Weighted Anderson clusters for the spin-(2, 1, ½) Heisenberg triangular tube

Each cell n ∈ ℤ has spins aₙ, bₙ and cₙ of lengths 2, 1 and ½ (ħ = 1), and

H = Σₙ [aₙ·aₙ₊₁ + bₙ·bₙ₊₁ + cₙ·cₙ₊₁ + 2 (aₙ·bₙ + bₙ·cₙ + aₙ·cₙ)].

Bound the ground-state energy per cell, e, by sharing each coupling among its copies in a finite cluster, equally and then optimally.

Gaps come from the printed, rounded bounds.

If the translates of K add up to H, then e is at least K's lowest level. All bounds are verified and rounded outwards. On the consecutive sites b₁, c₁, a₂, b₂, c₂, a₃ (written b₁…a₃), equal shares give

K = a₂·a₃ + b₁·b₂ + c₁·c₂ + 2 (a₂·b₂ + a₂·c₂) + b₁·c₁ + b₂·c₂.

The lowest sectors of K begin at −13.715 for total spin 0 (10 multiplets), −14.4161 for 1 (26), −13.440 for 2 (33) and −11.544 for 3 (31). So e ≥ −14.417.

The lowest multiplet has ⟨b₁·c₁⟩ = −0.98 and ⟨b₂·c₂⟩ = 0.46. To first order, moving part of a positive coupling to a copy with a higher mean raises the level. Optimizing and rounding gives

K = a₂·a₃ + b₁·b₂ + c₁·c₂ + 2 a₂·b₂ + 2 b₂·c₂ + 2 a₂·c₂.

The lowest sectors of K begin at −13.7141 for total spin 0, −13.402 for 1, −12.768 for 2 and −11.535 for 3. So e ≥ −13.715.

Matrix-product states of bond dimension χ give e ≤ −11.600 (χ = 2), −12.060 (χ = 4), −12.222 (χ = 8), −12.283 (χ = 16), −12.301 (χ = 32) and −12.306 (χ = 48). For 6 of the 10 clusters tried, picked by their results, the table has the lower bound with equal shares, that level's total spin, and the bound with optimized shares. A gap is the distance to −12.306 as a fraction of |e| ≈ 12.306.

cluster | spins | states | equal shares | total spin | gap | optimized | gap | time
a₁…c₂ | 6 | 900 | −13.715 | 0 | 11% | −13.715 | 11% | 0.02 s
c₁…c₃ | 7 | 1800 | −13.551 | ½ | 10% | −13.516 | 9.8% | 0.08 s
b₁…b₃ | 7 | 2700 | −14.725 | 0 | 20% | −13.371 | 8.7% | 0.1 s
a₁…a₃ | 7 | 4500 | −12.921 | 2 | 5.0% | −12.873 | 4.6% | 0.2 s
c₁…a₄ | 8 | 9000 | −12.853 | 5/2 | 4.4% | −12.812 | 4.1% | 0.2 s
b₁…a₄ | 9 | 27000 | −13.416 | 5/2 | 9.0% | −12.638 | 2.7% | 2 s

So −12.638 ≤ e ≤ −12.306. The lower bound comes from the row b₁…a₄, whose shares are listed below. On b₁…b₃ optimizing gains 1.354. With the rest kept equal, reweighting bₙ·bₙ₊₁ alone recovers 0.1% of the unrounded gain; aₙ·bₙ and bₙ·cₙ alone, 99.7% (separate gains need not add up).

On b₁…a₄, the rounded shares below, listed from left to right, prove e ≥ −12.638. At the optimum, some state of the lowest level gives all copies of a term one mean. The means are uncertified.

term | copies' means at equal shares | new shares | common mean at the optimum | trial state
aₙ·aₙ₊₁ | −4.19, −4.50 | 0.55, 0.45 | −4.324 | −4.099
bₙ·bₙ₊₁ | −0.92, −1.08 | 0.47, 0.53 | −1.127 | −1.068
cₙ·cₙ₊₁ | 0.07, −0.29 | 0.51, 0.49 | −0.294 | −0.292
aₙ·bₙ | −2.63, −2.59 | 0.84, 1.16 | −2.587 | −2.579
bₙ·cₙ | −0.99, 0.46, 0.48 | 0.14, −0.19, 2.05 | 0.460 | 0.462
aₙ·cₙ | −1.40, −1.30 | 0.77, 1.23 | −1.319 | −1.307

With coupling J on aₙ·bₙ, bₙ·cₙ and aₙ·cₙ, the cluster b₁…a₃ has these rounded best shares. The upper bounds use χ ≤ 16.

J | equal-share bound | shares of bₙ·cₙ | e ≥ | e ≤
0.5 | −9.341 | 0.25, 0.25 | −9.341 | −7.590
1 | −10.576 | 0.5, 0.5 | −10.576 | −9.023
3 | −18.780 | 0, 3 | −17.222 | −15.815
4 | −23.278 | 0, 4 | −20.898 | −19.492